TM gap above band 1 of a hexagonal photonic crystal of round rods, with plane group p6mm

Light in the plane of an infinite crystal obeys −∇²E = (2πν)² εE, for the field perpendicular to the plane, where ν is 1 over the vacuum wavelength. The cell is spanned by two unit vectors 120° apart. With centres in fractional coordinates, ε = 4 in a disc of radius 0.23 centred at (0, 0); and ε = 1 elsewhere. Bound max ν₁(k) and min ν₂(k) over the Brillouin zone.

Bounds, including that on |k|, are rounded outwards (lower ones down, upper ones up). So are the percentages that bound gap/midgap, which come from the printed bounds on ν.

Wave vectors are listed in the reciprocal basis, so exp(2πi G·r) is periodic for integers G = (h, j), and |G|² = (4/3)[h² + hj + j²]. The discs fill f = π×0.23²/(√3/2) ≈ 0.1919 of the cell. So ε has mean 1.576 and Fourier coefficients 3 × f F S, where F = 2J₁(x)/x at x = 2π|G| × radius, and S is the mean of exp(−2πi G·r) over the centres. These are the first few, with each entry calculated from unrounded values:

G | G² | x | F | S | coefficient
(1, 0) | 4/3 | 1.67 | 0.690 | 1 | 0.397
(1, 1) | 4 | 2.89 | 0.262 | 1 | 0.151
(2, 0) | 16/3 | 3.34 | 0.123 | 1 | 0.071
(2, 1) | 28/3 | 4.41 | −0.094 | 1 | −0.054
(3, 0) | 12 | 5.01 | −0.131 | 1 | −0.075
(2, 2) | 16 | 5.78 | −0.109 | 1 | −0.063
(3, 1) | 52/3 | 6.02 | −0.091 | 1 | −0.052

Write [g] for a function's matrix in the kept plane waves. Ritz's method, with [ε], gives upper bounds. By Cauchy–Schwarz, multiplication by a positive g is at least the operator that is [1/g]⁻¹ on those waves and 0 on the rest. Apply that to g = c − ε, with a constant c > 4. The omitted waves then decouple and see ε = c. So replacing [ε] by c − [1/g]⁻¹ gives lower bounds, so long as each omitted wave has |k + G|² ≥ cν².

For example, at k = (1/2, 0) keep the two waves with |k + G|² = 1/3, the next having 1. The better standing wave puts 0.1919 + 0.1324 of its square in the discs, so ν₁² ≤ (1/3)/(0.3243×4 + 0.6757×1), or ν₁ ≤ 0.412. For ν = 0.37, c ≈ 7.305, and the replacement's larger eigenvalue is c − 1/(0.3243×0.30257 + 0.6757×0.15860) ≈ 2.434, at most |k|²/ν² ≈ 2.435. So ν₁ ≥ 0.37 there.

Symmetry and time reversal leave 1/12 of the zone, a triangle with corners Γ = (0, 0), M = (1/2, 0) and K = (1/3, 1/3). There |k| ≤ 0.667, so c = (least omitted |G| − 0.667)²/0.82², rounded down, serves up to ν = 0.82. Where a coarse search puts the edges:

waves | next G² | c | ν₁ at K | ν₂ at M | time
13 | 16/3 | 4.01 | [0.351, 0.421] | [0.399, 0.526] | 6 ms
43 | 52/3 | 18.1 | [0.4165, 0.4185] | [0.5205, 0.5226] | 8 ms
121 | 48 | 58.3 | [0.41800, 0.41830] | [0.52209, 0.52244] | 28 ms
349 | 388/3 | 170 | [0.418223, 0.418283] | [0.522334, 0.522399] | 0.3 s

With 349 waves, the symmetry points and corners have:

k | vacuum ν² | ν₁ | ν₂
Γ | 0, 4/3 (×6) | [0.000, 0.001] | [0.770, 0.771]
M | 1/3 (×2) | [0.390, 0.391] | [0.522, 0.523]
K | 4/9 (×3) | [0.418, 0.419] | [0.597, 0.598]

The quadratic form is convex in k. So on a triangle, the top Ritz value in the centre's lowest state is greatest at a corner, and bounds ν₁ from above. Five triangles give ν₁ ≤ 0.4474:

corners | its ν there
Γ, M, (1/6, 1/6) | 0.0474, 0.4470, 0.2605
(1/6, 1/6), (1/3, 1/12), (1/4, 1/4) | 0.2644, 0.3361, 0.3766
(1/4, 1/4), (1/3, 1/12), (1/3, 5/24) | 0.3722, 0.3387, 0.3978
(1/4, 1/4), (1/3, 5/24), K | 0.3819, 0.3950, 0.4388
(1/3, 1/12), M, K | 0.3597, 0.3999, 0.4474

For ν₂, take the lower-bound form, replace it by its tangent in k at the centre, and add a large penalty, of rank one, on its own lowest state there. The least eigenvalue is then at most ν₂², and concave in k, so it's least at a corner. Five triangles give ν₂ ≥ 0.4797:

corners | its ν there
Γ, (1/4, 0), (1/6, 1/6) | 0.7539, 0.6450, 0.6276
(1/6, 1/6), (1/3, 1/12), K | 0.6198, 0.5685, 0.5299
(1/4, 0), (1/3, 1/12), (1/6, 1/6) | 0.6461, 0.5691, 0.6337
(1/4, 0), M, (1/3, 1/12) | 0.6351, 0.4797, 0.5743
(1/3, 1/12), M, K | 0.5534, 0.5003, 0.5517

Now bisect the worst cell repeatedly, each half keeping its parent's bound if that is better.

triangles | max ν₁ ≤ | min ν₂ ≥ | gap/midgap ≥ | time
1 + 1 | 0.4981 | 0.4540 | not proved | 0.1 s
5 + 5 | 0.4474 | 0.4797 | 6.9% | 0.7 s
20 + 20 | 0.4189 | 0.5219 | 21.8% | 2.7 s
80 + 80 | 0.4183 | 0.5223 | 22.1% | 11 s

So 0.4183 < ν < 0.5223 has no TM mode. Conversely ν₁ ≥ 0.418223 at K and ν₂ ≤ 0.522399 at M, which encloses both edges and limits the ratio to 22.2%. Before rounding, the cutoff's uncertainty in those two levels makes up nearly all of the enclosures' combined width. Those two Ritz states hold 84% and 29% of their electric energy where ε = 4.

TE modes fill this gap: band 1 runs from 0 at Γ to above 0.571 at K.

With 151 waves and other sizes:

radius | max ν₁ | min ν₂
0.2 | [0.442, 0.443] | [0.543, 0.544]
0.22 | [0.425, 0.426] | [0.529, 0.531]
0.24 | [0.410, 0.412] | [0.513, 0.515]
0.26 | [0.398, 0.399] | [0.496, 0.498]

Raising ε anywhere lowers every frequency, so 0.443 < ν < 0.496 stays free of TM modes even if each radius errs independently by up to 0.03.